Two fermions and an impurity in a one-dimensional trap

Two identical fermions A of mass 3 and an atom B of mass 4 move on a continuous line, each in a harmonic trap with ħ = ω = 1. Pairs repel by gδ(x − x′), with g(AB) = 0.5. E is the second level of even parity of the internal motion, without the centre of mass's ½.

Bounds are rounded outwards (lower ones down, upper ones up). Gaps come from the printed numbers.

In mass-scaled coordinates this is a plane oscillator, where a pair of reduced mass μ makes a δ line of strength γ = g√μ: 0.5√(12/7) = 0.65465 for AB. Each ordering fills a wedge of angle φ, with cos²φ = (3/2) × (12/7)/3² = 2/7 (57.69°) for AAB and cos²φ = (12/7) × (12/7)/4² = 9/49 (64.62°) for ABA. Free levels are 3, 5, 5, 7, 7, 7, 9, 9, …, and hard cores on all three pairs give 3 + 180°/57.69° in AAB, so 5 ≤ E ≤ 6.121.

In the free states with (3, 1) and (1, 3) quanta along and across AA, √π V = 2 × 0.65465 × [[115/343, 40/343], [40/343, 190/343]] ≈ [[0.439, 0.153], [0.153, 0.725]], with eigenvalues 0.373 and 0.791, so first order estimates 5 + 0.373/√π = 5.210.

Weinstein weakens each line by letting it act on only n Hermite modes. With G their free resolvent, each negative eigenvalue of 1/γ + G(ε) is a level lifted above ε. One mode for each line lifts this level by less than 0.01.

Rayleigh–Ritz with polynomials in each wedge's polar coordinates gives upper bounds. Gaps are relative to the shift from 5, about 0.212.
n | trial functions | lower | upper | gap | time
1 | hard cores | 5.00 | 6.13 | 533% | 40 ms
2 | 10 | 5.07 | 5.90 | 392% | 50 ms
4 | 36 | 5.21200 | 5.21223 | 0.11% | 50 ms
8 | 78 | 5.21200893 | 5.21200910 | 8.0×10⁻⁵% | 60 ms
So 5.21200893 ≤ E ≤ 5.21200910.

The same methods enclose the other low levels of this symmetry.
level | free | bounds (lower at n = 8) | all cores hard
lowest | 3 | [3.353525, 3.353526] | 1 + 180°/57.69° ≈ 4.120 in AAB
third | 5 | [5.355880, 5.355881] | 1 + 360°/64.62° ≈ 6.571 in ABA
fourth | 7 | [7.017591, 7.017592] | 1 + 360°/57.69° ≈ 7.240 in AAB
fifth | 7 | [7.183861, 7.183862] | 5 + 180°/57.69° ≈ 8.120 in AAB
sixth | 7 | [7.348314, 7.348316] | 3 + 360°/64.62° ≈ 8.571 in ABA

Scaling all couplings:
g(AB) | lower at n = 16 | upper
0.05 | 5.0211085 | 5.0211086
0.25 | 5.1063764 | 5.1063765
1 | 5.4054193 | 5.4054194
5 | 5.9367779 | 5.9367781